Slowest relaxation of exchange of quanta between equally spaced levels

N particles react by
A + C ⇌ 2B, k = 1 forward, 6 back
A + D ⇌ B + C, k = 3 forward, 4 back
B + D ⇌ 2C, k = 9 forward, 2 back
at rates k·nn′/N, or k·n(n − 1)/N for like reactants. Bound the master equation's least nonzero decay rate Δ, over all compositions, as N → ∞.

All bounds are rounded outwards (lower ones down, upper ones up).

Write dp/dt = −Hp/N. Detailed balance holds at A:B:C:D = 2:1:3:2, so H is similar to a sum of positive terms hᵢⱼ, one for each pair of particles. It conserves n(B) + 2n(C) + 3n(D). Two particles: H = [[1,−12], [−1,12]] on AC,BB; H = [[3,−4], [−3,4]] on AD,BC; H = [[9,−4], [−9,4]] on BD,CC; and H = 0 on any other pair. So a pair term has norm 13.

Upper bounds. The fractions obey a′ = −ac − 3ad + 6b² + 4bc, b′ = 2ac + 3ad − 12b² − 4bc − 9bd + 2c², c′ = −ac + 3ad + 6b² − 4bc + 18bd − 4c², d′ = −3ad + 4bc − 9bd + 2c². Near an equilibrium, linear observables are eigenfunctions up to an error of order 1/√N, so each nonzero eigenvalue x of the linearized dynamics is at least Δ. Among the species present, its matrix is minus the Jacobian. For absent species it is instead minus the rate matrix of one such particle in that background, which counts as lost when a reaction leaves two of them. A search for equilibria with low x gave these examples. By composition A:B:C:D,
1:0:0:0 has [[0,0,0,0], [0,0,0,0], [0,0,1,0], [0,0,0,3]], x²(x − 1)(x − 3) = 0, so Δ ≤ 1.
0:0:0:1 has [[3,0,0,0], [0,9,0,0], [0,0,0,0], [0,0,0,0]], x²(x − 3)(x − 9) = 0, so Δ ≤ 3.
1:3:54:216 has [[702,−252,−11,3], [−756,2232,−206,24], [−594,−3708,445,−57], [648,1728,−228,30]]/274, x²(37538x² − 467033x + 978279) = 0, so Δ ≤ 2.666.
2:1:3:2 has [[9,−24,−2,6], [−12,54,−12,3], [−3,−36,30,−24], [6,6,−16,15]]/8, x²(64x² − 864x + 2607) = 0, so Δ ≤ (54 − √309)/8 ≤ 4.553.
1:1:6:8 has [[30,−36,−3,3], [−36,120,−22,6], [−18,−132,53,−21], [24,48,−28,12]]/16, x²(16x² − 215x + 549) = 0, so Δ ≤ 3.428.

Lower bounds. H² sums products of pair terms that coincide (≥ 0), share one particle (T) or are disjoint (R ≥ 0). If T + tR ≥ κH for n particles and some fixed t, averaging over the n-subsets of N particles gives T + tR(n − 3)/(N − 3) ≥ κH(N − 2)/(n − 2). For large N the left side is at most H², so Δ ≥ κ/(n − 2). For n = 3, κ is the least generalized eigenvalue away from the zero mode. On the classes of connected states on which H acts:
AAC,ABB: H = [[2,−12], [−2,12]], T = [[2,−12], [−2,12]], κ = 1
AAD,ABC,BBB: H = [[6,−4,0], [−6,5,−36], [0,−1,36]], T = [[18,−16,144], [−24,44,−1008], [6,−28,864]], κ² − 27κ + 68 = 0, κ = (27 − √457)/2
ABD,ACC,BBC: H = [[12,−4,−8], [−9,6,−12], [−3,−2,20]], T = [[66,−4,−152], [−9,18,−84], [−57,−14,236]], κ² − 15κ + 32 = 0, κ = (15 − √97)/2
ACD,BBD,BCC: H = [[4,−12,−8], [−1,30,−4], [−3,−18,12]], T = [[18,−108,−24], [−9,594,−108], [−9,−486,132]], κ² − 25κ + 90 = 0, κ = (25 − √265)/2
ADD,BCD,CCC: H = [[6,−4,0], [−6,13,−12], [0,−9,12]], T = [[18,−48,48], [−72,156,−144], [54,−108,96]], (κ + 1)(κ − 12) = 0, κ = −1
BDD,CCD: H = [[18,−4], [−18,4]], T = [[162,−36], [−162,36]], κ = 9
That proves nothing.
For n = 4, t = 1, κ is the least generalized eigenvalue away from the zero mode. On the classes of connected states on which H acts:
AAAC,AABB: H = [[3,−12], [−3,12]], T + R = [[6,−24], [−6,24]], κ = 2
AAAD,AABC,ABBB: H = [[9,−4,0], [−9,6,−36], [0,−2,36]], T + R = [[54,−32,144], [−72,90,−1044], [18,−58,900]], κ² − 31κ + 142 = 0, κ = (31 − √393)/2
AABD,AACC,ABBC,BBBB: H = [[15,−4,−8,0], [−9,8,−12,0], [−6,−4,21,−72], [0,0,−1,72]], T + R = [[150,−8,−184,576], [−18,44,−120,864], [−138,−40,384,−5760], [6,4,−80,4320]], 7κ³ − 563κ² + 8978κ − 31408 = 0, κ = 4.928
AACD,ABBD,ABCC,BBBC: H = [[8,−12,−8,0], [−2,33,−4,−12], [−6,−18,14,−36], [0,−3,−2,48]], T + R = [[68,−192,−72,432], [−32,810,−96,−744], [−54,−432,254,−1548], [18,−186,−86,1860]], 26κ³ − 1841κ² + 36769κ − 186238 = 0, κ = 7.731
AADD,ABCD,ACCC,BBBD,BBCC: H = [[12,−4,0,0,0], [−12,17,−12,−36,−16], [0,−9,15,0,−12], [0,−1,0,63,−4], [0,−3,−3,−27,32]], T + R = [[108,−88,48,144,64], [−264,350,−180,−1980,−384], [108,−135,174,648,−264], [12,−55,24,3294,−312], [36,−72,−66,−2106,896]], 61κ⁴ − 5883κ³ + 170734κ² − 1727748κ + 4263256 = 0, κ = 3.589
ABDD,ACCD,BBCD,BCCC: H = [[24,−4,−8,0], [−18,9,−12,−12], [−6,−2,38,−12], [0,−3,−18,24]], T + R = [[420,−64,−392,144], [−288,114,−48,−168], [−294,−8,1286,−564], [162,−42,−846,588]], 2κ³ − 125κ² + 2197κ − 11710 = 0, κ = 11.04
ACDD,BBDD,BCCD,CCCC: H = [[7,−12,−8,0], [−1,48,−4,0], [−6,−36,21,−24], [0,0,−9,24]], T + R = [[54,−216,−120,192], [−18,1836,−216,96], [−90,−1944,624,−768], [54,324,−288,480]], 3κ³ − 199κ² + 3338κ − 8784 = 0, κ = 3.219
ADDD,BCDD,CCCD: H = [[9,−4,0], [−9,22,−12], [0,−18,12]], T + R = [[54,−96,48], [−216,474,−252], [162,−378,204]], κ² − 23κ + 30 = 0, κ = (23 − √409)/2
BDDD,CCDD: H = [[27,−4], [−27,4]], T + R = [[486,−72], [−486,72]], κ = 18
So Δ ≥ 0.694.

Lower bounds on Δ as n grows. Knabe's version uses only the n-particle gap ε and the pair term's norm, and the other columns are κ/(n − 2):
n | largest matrix | gap ε of H ≥ | Knabe (ε − 13)/(n − 2) | t = 0 | t = 1 | t = 100 | seconds
3 | 3 | 7.36 | none | fails (≈ −1.0) | fails (≈ −1.0) | fails (≈ −1.0) | 0.02
4 | 5 | 9.489 | none | 0.694 | 0.694 | 0.694 | 0.06
5 | 6 | 12 | none | 1 | 1 | 1 | 0.09
7 | 10 | 17.22 | 0.844 | 1 | 1 | 1 | 0.1
10 | 18 | 21 | 1 | 1 | 1 | 1 | 0.3
15 | 36 | 26 | 1 | 1 | 1 | 1 | 0.7
25 | 91 | 36 | 1 | 1 | 1 | 1 | 7

So Δ = 1 exactly. A worst state (uncertified) at n = 25, t = 100 has mean composition 94:3:3:≈0%, against 100:0:0:0% for the best equilibrium above.